Consistent marginals for the spin-1 compass–Heisenberg J₁–J₂ chain with a field along x

Each site n ∈ ℤ has a spin Sₙ of length 1 (ħ = 1), and

H = Σₙ [−Sₙ·Sₙ₊₁ − 2 (SˣₙSˣₙ₊₁ + SᶻₙSᶻₙ₊₂) + 0.5 Sₙ·Sₙ₊₂ − 3 Sˣₙ].

Bound the ground-state energy per site, e, by requiring a cluster's density matrix to look translation invariant.

Gaps and percentages come from the printed, rounded numbers.

On S₁S₂S₃, sharing each term equally among its copies gives

K = −(1/2) (S₁·S₂ + S₂·S₃) − Sˣ₁Sˣ₂ − Sˣ₂Sˣ₃ + (1/2) S₁·S₃ − 2 Sᶻ₁Sᶻ₃ − Sˣ₁ − Sˣ₂ − Sˣ₃,

whose translates add up to H. The lowest of the 27 levels of K is −5.7299. So e ≥ −5.730 (bounds are verified and rounded outwards). Averaged over translations, the true state has the same reduced density matrix (marginal) on S₁S₂ and S₂S₃, and minimizing ⟨K⟩ under that condition raises the bound to −5.626. To see what matters, each row below requires one more operator to have the same mean on all its copies in the cluster. Each was picked for its gain and simplicity, from up to 13 tried at that step.

operator | copies' means in the previous optimal density matrix | e ≥ | part of the full gain so far
Sˣₙ | 0.946, 0.998, 0.946 | −5.632 | 94%
(Sˣₙ)² | 0.979, 0.995, 0.979 | −5.626 | 100%

The multipliers of these conditions add terms that cancel between translates. Rounded, they give the certificate

K′ = −0.5 S₁·S₂ − 0.5 S₂·S₃ − Sˣ₁Sˣ₂ − Sˣ₂Sˣ₃ + 0.5 S₁·S₃ − 2 Sᶻ₁Sᶻ₃ − 2.25 Sˣ₁ + 1.5 Sˣ₂ − 2.25 Sˣ₃ − 0.5 (Sˣ₁)² + (Sˣ₂)² − 0.5 (Sˣ₃)².

The lowest of the 27 levels of K′ is −5.6300. So e ≥ −5.630. The last row's −5.626 uses the multipliers before rounding, in a separate certificate.

Matrix-product states of bond dimension χ give e ≤ −5.530 (χ = 2), −5.563 (χ = 4) and −5.564 (χ = 8 to 32). The best product state found has −5.5000, so the correlation energy is about 0.0640. The table's three lower bounds impose no condition, equal means for the terms of H, and equal marginals. The gap from the third to −5.564 is given relative to the correlation energy.

cluster | states | no condition | terms of H | marginals | gap | time
S₁S₂S₃ | 27 | −5.730 | −5.632 | −5.626 | 97% | 0.4 s
S₁…S₄ | 81 | −5.626 | −5.625 | −5.625 | 95% | 0.1 s

Hence −5.625 ≤ e ≤ −5.564. The lower bound comes from the marginals on S₁…S₄, by a separate certificate that is not printed. On S₁…S₄, operators outside H add nothing to the digits of −5.625.

uncertified mean | optimum on 3 spins | on 4 | trial state
Sₙ·Sₙ₊₁ | 0.981 | 0.980 | 0.989
SˣₙSˣₙ₊₁ | 0.966 | 0.967 | 0.982
Sₙ·Sₙ₊₂ | 0.990 | 0.989 | 0.990
SᶻₙSᶻₙ₊₂ | 0.131 | 0.129 | 0.066
Sˣₙ | 0.982 | 0.983 | 0.991
(Sˣₙ)² | 0.983 | 0.983 | 0.991

The optimum has entropy 0.12 bits on S₁S₂S₃ but 0.24 on S₁S₂, a drop that no translation-invariant state can have. On S₁…S₄ the drop is 0.13 bits.

With coefficient g on O = Sˣₙ, equal marginals within S₁…S₄ and freshly optimized trial states with χ ≤ 16 give:

g | e ≥ | e ≤ | product state | gap | ⟨O⟩ at the optimum | in the trial state
−0.75 | −3.442 | −3.347 | −3.250 | 98% | 0.943 | 0.974
−1.5 | −4.161 | −4.081 | −4.000 | 99% | 0.967 | 0.984
−3 | −5.625 | −5.564 | −5.5000 | 95% | 0.983 | 0.991
−4.5 | −7.104 | −7.053 | −7.000 | 96% | 0.989 | 0.994
−6 | −8.590 | −8.545 | −8.500 | 100% | 0.992 | 0.996